Slowest relaxation of exchange of quanta between equally spaced levels

N particles react by
A + C ⇌ 2B, k = 27 forward, 6 back
A + D ⇌ B + C, k = 3 forward, 2 back
B + D ⇌ 2C, k = 3 forward, 9 back
at rates k·nn′/N, or k·n(n − 1)/N for like reactants. Bound the master equation's least nonzero decay rate Δ, over all compositions, as N → ∞.

All bounds are rounded outwards (lower ones down, upper ones up). The percentage width comes from the printed bounds.

Write dp/dt = −Hp/N. Detailed balance holds at A:B:C:D = 2:3:1:1, so H is similar to a sum of positive terms hᵢⱼ, one for each pair of particles. It conserves n(B) + 2n(C) + 3n(D). Two particles: H = [[27,−12], [−27,12]] on AC,BB; H = [[3,−2], [−3,2]] on AD,BC; H = [[3,−18], [−3,18]] on BD,CC; and H = 0 on any other pair. So a pair term has norm 39.

Upper bounds. The fractions obey a′ = −27ac − 3ad + 6b² + 2bc, b′ = 54ac + 3ad − 12b² − 2bc − 3bd + 9c², c′ = −27ac + 3ad + 6b² − 2bc + 6bd − 18c², d′ = −3ad + 2bc − 3bd + 9c². Near an equilibrium, linear observables are eigenfunctions up to an error of order 1/√N, so each nonzero eigenvalue x of the linearized dynamics is at least Δ. Among the species present, its matrix is minus the Jacobian. For absent species it is instead minus the rate matrix of one such particle in that background, which counts as lost when a reaction leaves two of them. A search for equilibria with low x gave these examples. By composition A:B:C:D,
1:0:0:0 has [[0,0,0,0], [0,0,0,0], [0,0,27,0], [0,0,0,3]], x²(x − 3)(x − 27) = 0, so Δ ≤ 3.
0:0:0:1 has [[3,0,0,0], [0,3,0,0], [0,0,0,0], [0,0,0,0]], x²(x − 3)² = 0, so Δ ≤ 3.
432:108:6:1 has [[165,−1308,11448,1296], [−327,2607,−23220,−972], [159,−1290,12096,−1944], [3,−9,−324,1620]]/547, x²(299209x² − 9018936x + 25202187) = 0, so Δ ≤ 3.117.
2:3:1:1 has [[30,−38,48,6], [−57,77,−120,3], [24,−40,96,−24], [3,1,−24,15]]/7, x²(49x² − 1526x + 6912) = 0, so Δ ≤ (109 − √4969)/7 ≤ 5.502.
1:3:2:4 has [[66,−40,21,3], [−120,88,−84,6], [42,−56,105,−21], [12,8,−42,12]]/10, x²(50x² − 1355x + 6867) = 0, so Δ ≤ 6.749.

Lower bounds. H² sums products of pair terms that coincide (≥ 0), share one particle (T) or are disjoint (R ≥ 0). If T + tR ≥ κH for n particles and some fixed t, averaging over the n-subsets of N particles gives T + tR(n − 3)/(N − 3) ≥ κH(N − 2)/(n − 2). For large N the left side is at most H², so Δ ≥ κ/(n − 2). For n = 3, κ is the least generalized eigenvalue away from the zero mode. On the classes of connected states on which H acts:
AAC,ABB: H = [[54,−12], [−54,12]], T = [[1458,−324], [−1458,324]], κ = 27
AAD,ABC,BBB: H = [[6,−2,0], [−6,29,−36], [0,−27,36]], T = [[18,−60,72], [−180,762,−936], [162,−702,864]], κ² − 27κ + 18 = 0, κ = (27 − 3√73)/2
ABD,ACC,BBC: H = [[6,−18,−4], [−3,72,−12], [−3,−54,16]], T = [[24,−810,148], [−135,3402,−576], [111,−2592,428]], 7κ² − 320κ − 513 = 0, κ = −1.551
ACD,BBD,BCC: H = [[30,−12,−4], [−27,18,−18], [−3,−6,22]], T = [[168,−84,28], [−189,162,−234], [21,−78,206]], (κ − 5)(2κ − 21) = 0, κ = 5
ADD,BCD,CCC: H = [[6,−2,0], [−6,5,−54], [0,−3,54]], T = [[18,−12,108], [−36,126,−2052], [18,−114,1944]], κ² − 39κ + 102 = 0, κ = (39 − √1113)/2
BDD,CCD: H = [[6,−18], [−6,18]], T = [[18,−54], [−18,54]], κ = 3
That proves nothing.
For n = 4, t = 1, κ is the least generalized eigenvalue away from the zero mode. On the worst classes of connected states on which H acts:
AAAD,AABC,ABBB: H = [[9,−2,0], [−9,56,−36], [0,−54,36]], T + R = [[54,−120,72], [−540,2982,−1908], [486,−2862,1836]], κ² − 57κ + 198 = 0, κ = (57 − 3√273)/2
AABD,AACC,ABBC,BBBB: H = [[9,−18,−4,0], [−3,126,−12,0], [−6,−108,43,−72], [0,0,−27,72]], T + R = [[66,−1620,28,288], [−270,12636,−1548,864], [42,−13932,3572,−5472], [162,2916,−2052,4320]], 5κ³ − 820κ² + 30876κ − 32400 = 0, κ = 1.080
AACD,ABBD,ABCC,BBBC: H = [[60,−12,−4,0], [−54,21,−18,−6], [−6,−6,76,−36], [0,−3,−54,42]], T + R = [[2136,−480,−308,216], [−2160,606,−828,300], [−462,−276,5348,−2808], [486,150,−4212,2292]], 19κ³ − 2142κ² + 58943κ − 224346 = 0, κ = 4.518
AADD,ABCD,ACCC,BBBD,BBCC: H = [[12,−2,0,0,0], [−12,35,−54,−36,−8], [0,−3,135,0,−12], [0,−27,0,45,−18], [0,−3,−81,−9,38]], T + R = [[108,−84,108,72,16], [−504,1266,−7398,−1404,752], [36,−411,15066,216,−1584], [324,−1053,2916,1566,−900], [36,282,−10692,−450,1716]], κ = 5.756
ABDD,ACCD,BBCD,BCCC: H = [[12,−18,−4,0], [−6,75,−12,−6], [−6,−54,22,−54], [0,−3,−6,60]], T + R = [[120,−972,100,324], [−324,3900,−636,−132], [150,−2862,866,−2970], [54,−66,−330,2778]], 73κ³ − 7482κ² + 202421κ − 570696 = 0, κ = 3.182
ACDD,BBDD,BCCD,CCCC: H = [[33,−12,−4,0], [−27,24,−18,0], [−6,−12,25,−108], [0,0,−3,108]], T + R = [[354,−168,4,432], [−378,396,−396,1944], [6,−264,728,−12096], [18,36,−336,9720]], 13κ³ − 1517κ² + 32502κ − 181512 = 0, κ = 9.299
ADDD,BCDD,CCCD: H = [[9,−2,0], [−9,8,−54], [0,−6,54]], T + R = [[54,−24,108], [−108,270,−2214], [54,−246,2106]], κ² − 45κ + 222 = 0, κ = (45 − √1137)/2
BDDD,CCDD: H = [[9,−18], [−9,18]], T + R = [[54,−108], [−54,108]], κ = 6
So Δ ≥ 0.540.

Lower bounds on Δ as n grows. Knabe's version uses only the n-particle gap ε and the pair term's norm, and the other columns are κ/(n − 2):
n | largest matrix | gap ε of H ≥ | Knabe (ε − 39)/(n − 2) | t = 0 | t = 1 | t = 100 | seconds
3 | 3 | 7.035 | none | fails (≈ −1.6) | fails (≈ −1.6) | fails (≈ −1.6) | 0.02
4 | 5 | 9.655 | none | 0.422 | 0.540 | 0.736 | 0.07
5 | 6 | 12.45 | none | 1.31 | 1.45 | 1.64 | 0.09
7 | 10 | 18.23 | none | 1.99 | 2.17 | 2.29 | 0.1
10 | 18 | 27.07 | none | 2.36 | 2.51 | 2.59 | 0.2
15 | 36 | 41.96 | 0.227 | 2.58 | 2.71 | 2.76 | 0.4
25 | 91 | 71.32 | 1.40 | 2.71 | 2.83 | 2.83 | 1

So 2.83 ≤ Δ ≤ 3, a width of 5.7% of the upper bound. A worst state (uncertified) at n = 25, t = 100 has mean composition 4:≈0:1:95%, against 0:0:0:100% for the nearest tied best equilibrium above.